Ground state of 6 logarithmic charges on the interval (−1, 2) beside 3 fixed charges

6 classical unit charges move on the interval (−1, 2), with the pair energy −ln|x − x′|. Each also has the energy U(x) = −3 ln|x + 1| − 3 ln|x| − ln|x − 2|, from a charge 3 fixed at −1, a charge 3 fixed at 0 and a charge 1 fixed at 2. Find the lowest energy E₀, and how many charges lie on each side of 0.

Bounds, including the cost of any other n, are rounded outwards (lower ones down, upper ones up). Gaps come from the printed bounds.

With the order fixed, and the number n of charges left of 0, every term is convex, so the energy lies above its tangent plane and a stationary point is that sector's minimum. Following Stieltjes, let y = Π(x − x_i). The force on x_i from the other mobile charges is y″/(2y′), and must equal U′ = −3/(x + 1) − 3/x − 1/(x − 2). So (x³ − x² − 2x)y″ + (14x² − 16x − 12)y′ vanishes at all 6 zeros of y, and is a multiple of y. The leading power fixes the factor as 114x + λ, with λ still free.

Moving 114xy to the left leaves a tridiagonal eigenvalue problem for λ:
1 ↦ −114x
x ↦ −100x² − 16x − 12
x² ↦ −84x³ − 34x² − 28x
x³ ↦ −66x⁴ − 54x³ − 48x²
x⁴ ↦ −46x⁵ − 76x⁴ − 72x³
x⁵ ↦ −24x⁶ − 100x⁵ − 100x⁴
x⁶ ↦ −126x⁶ − 132x⁵
The leading minors of λ minus this matrix, by the three-term recursion, are
λ
λ² + 16λ − 1368
λ³ + 50λ² − 3624λ − 46512
λ⁴ + 104λ³ − 4956λ² − 306720λ + 3004128
λ⁵ + 180λ⁴ − 1804λ³ − 920976λ² − 3085344λ + 449338752
λ⁶ + 280λ⁵ + 11596λ⁴ − 1579776λ³ − 72385344λ² + 1551716352λ + 31114886400
λ⁷ + 406λ⁶ + 43708λ⁵ − 688920λ⁴ − 265722048λ³ − 4651185024λ² + 236405516544λ + 2496970520064

The last has 7 real roots. Each gives a y with a different n, as isolating its zeros in interval arithmetic shows, so every sector is covered. Σx and E use the unrounded zeros.
λ | Σx | zeros | n | E, at least
−199.004 | −3.042 | −0.856, −0.728, −0.584, −0.434, −0.287, −0.153 | 6 | 43.8189
−144.861 | −0.786 | −0.833, −0.685, −0.521, −0.352, −0.192, 1.797 | 5 | 25.2827
−95.467 | 1.272 | −0.803, −0.63, −0.44, −0.248, 1.529, 1.864 | 4 | 11.4848
−50.59 | 3.142 | −0.764, −0.556, −0.328, 1.25, 1.646, 1.894 | 3 | 1.8936
−9.697 | 4.846 | −0.708, −0.447, 0.983, 1.398, 1.708, 1.912 | 2 | −3.8616
28.326 | 6.43 | −0.617, 0.745, 1.146, 1.485, 1.748, 1.924 | 1 | −6.007138
65.292 | 7.971 | 0.549, 0.914, 1.252, 1.546, 1.778, 1.932 | 0 | −4.5471
Each sector attains its E, so −6.007138 ≤ E₀ ≤ −6.007137, with n = 1. Any other n costs at least 1.4 more. For n = 1, y ≈ x⁶ − 6.430x⁵ + 15.07x⁴ − 14.08x³ + 0.8799x² + 6.208x − 2.630.

Cluster bounds, for comparison. Averaging over all subsets of m charges, E is 30/(m(m − 1)) times the mean energy of a subset in the weaker field tU, with t = (m − 1)/5. The same equation gives a subset's minimum. The last column is the gap per pair, relative to the unit coupling.
m | t | best positions | minimum | factor | lower bound | gap
2 | 1/5 | 0.789, 1.863 | −0.92336 | 15 | −13.851 | 52%
3 | 2/5 | −0.609, 1.223, 1.867 | −2.03903 | 5 | −10.196 | 28%
4 | 3/5 | −0.614, 0.968, 1.539, 1.897 | −3.34100 | 5/2 | −8.353 | 16%
5 | 4/5 | −0.616, 0.83, 1.306, 1.675, 1.913 | −4.67790 | 3/2 | −7.017 | 6.7%